Delsarte–Yudin bounds for 120 pure states on ℂP⁴ with the long-range repulsion −r^(3/2)

N = 120 pure states of a system with 5 levels act as classical particles. Unit vectors x and y have the distance r = √(1 − |⟨x,y⟩|²). The energy E sums −r^(3/2) over all 7140 pairs, and E₀ is its minimum.

Bounds are rounded outwards (lower ones down, upper ones up). Gaps come from the printed bounds.

With t = |⟨x,y⟩|², a pair has f(t) = −(1 − t)^(3/4). The zonal polynomials of ℂP⁴ are P₁ = (5t − 1)/4, P₂ = (21t² − 12t + 1)/10, P₃ = (84t³ − 84t² + 21t − 1)/20, P₄ = (330t⁴ − 480t³ + 216t² − 32t + 1)/35, … By the addition theorem, each structure factor S_k = 1 + (1/60) Σ_pairs P_k(t) is a sum of squares. For h = Σ c_k P_k,
E = 7200 c₀ − 60 h(1) + Σ_pairs (f − h) + 60 Σ_(k≥1) c_k S_k,
so E₀ ≥ 7200 c₀ − 60 h(1) if h ≤ f and c₁, c₂, … ≥ 0.

Where should h touch f? The uniform moments are ⟨t^j⟩ = 1/5, 1/15, 1/35, 1/70, … If S₁ to S_m vanished, a particle's 119 partners would have Σ t^j = 120⟨t^j⟩ − 1 = 23, 7, 17/7, 5/7, … up to j = m. Rule m, the Gauss or Radau quadrature for these sums, puts w partners at each root t of a polynomial. As f's derivatives are nonnegative, its Hermite interpolant there is an h ≤ f. Each has c_k ≥ 0, and proves E₀ ≥ 60 Σ w f. The last column is the rule's own 1 + Σ w P_(m+1)(t), which no real configuration can make negative. All entries are calculated from the unrounded t and w.
m | polynomial | t (w) | f(t) | lower bound | S_(m+1)
1 | 119t − 23 | 0.193 (119) | −0.8512 | −6077.8 | −5.4
2 | t(23t − 7) | 0 (43.43), 7/23 (75.57) | −1.000, −0.7617 | −6059.57 | −1.3
3 | 133t² − 56t + 3 | 0.063 (66.46), 0.358 (52.54) | −0.9524, −0.7172 | −6058.436 | 1.4
At m = 4, the rule has a root outside (0, 1). Rule 3 has S₅ = 1.6, S₆ = 0.29, S₇ = 1.3, S₈ = 1.0, S₉ = 0.90, and nothing negative up to k = 16, so by duality those degrees add nothing.

For an explicit h of degree 3, round the nodes to 0.05, 0.05, 0.35, 0.35 (doubled where h is tangent). Calculated unrounded and shown to 7 decimals, f's divided differences are
order 0: −0.9622606, −0.9622606, −0.7239107, −0.7239107
order 1: 0.7596794, 0.7944995, 0.8352816
order 2: 0.1160671, 0.1359402
order 3: 0.0662438
h = −0.9622606 + 0.7596794(t − 0.05) + 0.1160671(t − 0.05)² + 0.0662438(t − 0.05)²(t − 0.35)
= −1.0000124 + 0.7505569t + 0.0862574t² + 0.0662438t³
= −0.8422578 + 0.6569116 P₁ + 0.0726196 P₂ + 0.0157723 P₃.
Here f − h = (t − 0.05)²(t − 0.35)² f⁽⁴⁾(ξ)/24 ≥ 0, h(1) = −0.0969543 and E₀ ≥ −6058.44.

The best of 50 numerical descents has, numerically, 120 inequivalent sites, with t from 8×10⁻⁶ to 0.503. Its verified energy gives −6058.436 ≤ E₀ ≤ −6058.323. Random positions average −6012.63, so the correlation energy (the amount that the upper bound saves) is 45.69. Relative to the correlation energy, the gap is 43% at degree 1, 2.7% at 2 and 0.25% at 3.

Of the remaining gap of 0.113, Σ (f − h) supplies 83.3% (all shares are uncertified, and from unrounded values). Here the trial's pairs are assigned to the relaxed optimum's nearest shell in t:
r | partners, relaxed | partners, trial | share of gap
0.801 | 52.5 | 53.23 | 52.0%
0.968 | 66.5 | 65.77 | 31.3%
The S_k supply 16.7%. Forbidding P_k at degree 3 adds the last column to the relative gap. A 0 means zero within the solvers' tolerance.
k | c_k | relaxed S_k | trial S_k | share of gap | loss
1 | 0.657 | 0 | 4.5×10⁻⁸ | under 0.1% | 1800%
2 | 0.0730 | 0 | 0.00017 | 0.6% | 42%
3 | 0.0162 | 0 | 0.018 | 16.1% | 2.5%

No slack term can exceed the gap, so a ground state has S₁ ≤ 0.113/(60c₁) ≤ 0.0029.